Dicke model of 5 qubits with a diamagnetic term

N = 5 qubits with Pauli matrices X, Y, Z couple to an untruncated mode through q = a + a† and y = ΣXᵢ/√N. In units of a's quantum,
H = a†a + 0.25ΣZᵢ + 0.25q² + 0.3qy.
Enclose the ground energy E over all spin sectors, and ⟨q²⟩.

Bounds and percentage ranges are rounded outwards (lower ends down, upper ends up), and product states' energies are rounded up. Gaps and percentage errors come from the printed numbers.

With |A|² = A†A, a†a = |a − a†|²/4 + q²/4 − 1/2, so the commuting coordinates x = (q, y) have the potential xᵀKx/4, with K = [2, 0.6; 0.6, 0]. The qubits' splitting is Δ = 0.5. If their total spin were an oscillator (Holstein–Primakoff), the squared frequencies would be the eigenvalues of diag(1, 0.5)(K + diag(0, 0.5)), so z² − 2.25z + 0.32 = 0 and z ≈ 0.153, 2.10. The unrounded roots estimate E as (Σ√z − 1.5)/2 − 1.25 ≈ −1.08057. A product state with ⟨X⟩ = 0, and each mode in its best Gaussian state, gives E ≤ −1.04289. Ritz's method on 486 permutation-symmetric states about it gives E ≤ −1.07943, a gain of C ≈ 0.0365.

From below, subtract |A|²/4 for one operator A on each mode and each qubit, as if the ground state were a Gaussian in x.
For a: A = (a − a†) + 1.396q + 0.325y. Its commutator leaves (1.396 − 1)/2 = 0.198.
For a qubit: A = −icY + 0.727(X − y/√5) + (0.226q + 0.649y)/√5. Its own X has the weight 0.727 + (0.649 − 0.727)/5 = 0.7114, so c = 0.5/0.7114 ≈ 0.70284 makes the commutator supply 0.25Z. In the sum over the group, Σ(X − y/√N)² = N − y² and its cross terms cancel, so the group costs 5(c² + 0.727²)/4 ≤ 1.27815.
Let W's rows be the linear forms in x that end each A. What is left of K is
K + diag(0, 0.727²) − WᵀW = [0.000108, −0.000374; −0.000374, 0.001703].
That is positive semidefinite, with the nonzero pivots 1.1e-4, 4.1e-4, so E ≥ 0.198 − 1.27815 = −1.08015.

With more digits, and with parts of W left out:
restriction | lower bound | gap/C | time
no x in the mode's A (adiabatic) | −1.751 | 18 | 10 ms
W diagonal | −1.343 | 7.2 | 10 ms
no q in the qubits' A | −1.092 | 0.34 | 10 ms
no y in the mode's A | −1.176 | 2.6 | 10 ms
no restriction | −1.07958 | 0.0041 | 10 ms
The oscillator estimate is too low by 2.7% to 3.2% of C.

Re-optimized squares give H + 0.01q² ≥ −1.07183 and H − 0.01q² ≥ −1.08742. Subtracting E ≤ −1.07943 and dividing shows 0.76 ≤ ⟨q²⟩ ≤ 0.799 in the ground state, where a's vacuum has 1.

With one thing changed, and C taken afresh in each row:
change | product state's ⟨X⟩ | its energy | oscillator estimate | E | gap/C
mode–qubit couplings × 0.25 | 0 | −1.0428932 | −1.0449852 | [−1.0449829, −1.0449824] | 2.4e-4
× 0.5 | 0 | −1.0428932 | −1.0514388 | [−1.0513962, −1.0513914] | 5.6e-4
× 0.75 | 0 | −1.042893 | −1.062859 | [−1.062608, −1.062578] | 0.0015
× 1.5 | 0 | −1.0428 | −1.1535 | [−1.1397, −1.1378] | 0.020
× 2 | 0.72 | −1.126 | unstable | [−1.281, −1.261] | 0.15
each N × 4 | 0 | −4.792893 | −4.830575 | [−4.830309, −4.830266] | 0.0012
each N × 20 | 0 | −24.7928932 | −24.8305748 | [−24.8305208, −24.8305117] | 2.4e-4